Free energy of the spin-½ transverse-field Ising antiferromagnet on the prismatic pentagonal lattice at T = 2

The infinite prismatic pentagonal lattice has sites A, B and C in each cell (x,y). The bonds are A–B, A–B(−1,0), A–C(0,−1), B–C, C–C(1,0) and their translates, where a bare letter means cell 0. Each site has Pauli matrices X, Y, Z, and H is the sum of XᵢXⱼ over bonds and −(1/2) Zᵢ over sites. Bound f = −T ln tr e^(−H/T) per site.

Bounds are rounded outwards (lower ones down, upper ones up). Gaps and their scale Δ come from the printed numbers, and Δ is rounded up.

Cover the lattice with copies of a tile of N sites. The product of their Gibbs states gives Nf ≤ −T ln tr e^(−H_tile/T) + ⟨cut bonds⟩ (Gibbs–Bogoliubov). For a lower bound, put bonds related by H's symmetries in one class, and divide each coupling in the tile by the share of its class that the tiles keep. H is then the mean of that tiling's symmetric images, and as f is concave in H, Nf is at least the scaled tile's free energy.

The tile 1 = A, 2 = B, 3 = C has these levels.
even number of ↓: on ↑↑↑, ↑↓↓, ↓↑↓, ↓↓↑, [−3/2, 1, 0, 1; 1, 1/2, 1, 0; 0, 1, 1/2, 1; 1, 0, 1, 1/2] gives −2.403, −0.306, 1/2, 2.209
odd number of ↓: on ↑↑↓, ↑↓↑, ↓↑↑, ↓↓↓, [−1/2, 1, 0, 1; 1, −1/2, 1, 0; 0, 1, −1/2, 1; 1, 0, 1, 3/2] gives −2.209, −1/2, 0.306, 2.403
With them unrounded, the trace is e^(1.20) + e^(1.10) + e^(1/4) + e^(0.15) + e^(−0.15) + … ≈ 11.062, and the cut bonds average zero, so f ≤ −1.6023. It lacks a class of bond, and so gives no lower bound.

These are the bounds from the most compact tiles found, with times that leave out that search.
N | bonds kept | f ≥ | f ≤ | time
3 | 2 of 5 | – | −1.6023 | <0.01 s
6 | 6 of 10 | −2.0189 | −1.6731 | 0.02 s
9 | 10 of 15 | −1.9623 | −1.6971 | 0.1 s

Now order the sites by y, then x, then letter. Give each a shield, a few earlier sites, and let h be its bonds to earlier sites plus its field. By strong subadditivity, f is at least the mean over sites of ⟨h⟩ − T[S(site and shield) − S(shield)]. Each term alone is at least −T ln λmax(R), where R is e^(−h/T) traced over the site.
A has the earlier neighbours B(−1,0), C(0,−1), and R has eigenvalues 2.063 (×2), 3.160 (×2). Its shield then grows by C(−1,0), C(1,−1).
B has the earlier neighbour A, and R = 2.321. Its shield then grows by C(−1,0), C(1,−1), C(2,−1).
C has the earlier neighbours B, C(−1,0), and R has eigenvalues 2.063 (×2), 3.160 (×2). Its shield then grows by C(2,−1), C(1,−1).
So −(2/3) ln(3.160 × 2.321 × 3.160) gives f ≥ −2.10. The Markov entropy decomposition instead minimizes that mean over density matrices that agree wherever their images under H's symmetries overlap, with shields grown to k sites. Its gap to the best tiling's f ≤ −1.6971 is given relative to Δ = 0.431, the most that the best lower bound lets f lie below −T ln 2.
k | unknown averages | f ≥ | gap/Δ | time
1 | 31 | −2.0515 | 82% | 0.1 s
2 | 38 | −1.8365 | 32% | 0.07 s
3 | 136 | −1.8216 | 29% | 0.2 s
4 | 547 | −1.8163 | 28% | 1 s

These are some uncertified averages in the density matrices that attain those bounds.
average | k = 1 | k = 2 | k = 4
⟨XX⟩ on A, B | −0.663 | −0.440 | −0.405
⟨XX⟩ on A, C(0,−1) | −0.668 | −0.440 | −0.400
⟨XX⟩ on C, C(1,0) | −0.671 | −0.331 | −0.400
⟨Z⟩ on A | 0.167 | 0.199 | 0.201
⟨Z⟩ on C | 0.133 | 0.193 | 0.189
⟨XX⟩ on B(−1,0), C(0,−1) | 0.977 | 0.381 | 0.139
⟨XX⟩ on B, C(−1,0) | 0.977 | −0.021 | 0.091

With translations as the only lattice symmetry, k = 3 gives −1.8805. For comparison, the high-temperature series −T ln 2 − (23/24)T⁻¹ + (163/576)T⁻³ is no bound. It is set beside the bounds on f here.
T | k = 3 ≥ | tiles ≤ | series
8 | −5.665 | −5.629 | −5.664
4 | −3.007 | −2.939 | −3.008
2 | −1.822 | −1.697 | −1.830
1 | −1.387 | −1.197 | −1.368
1/2 | −1.252 | −1.034 | 0.001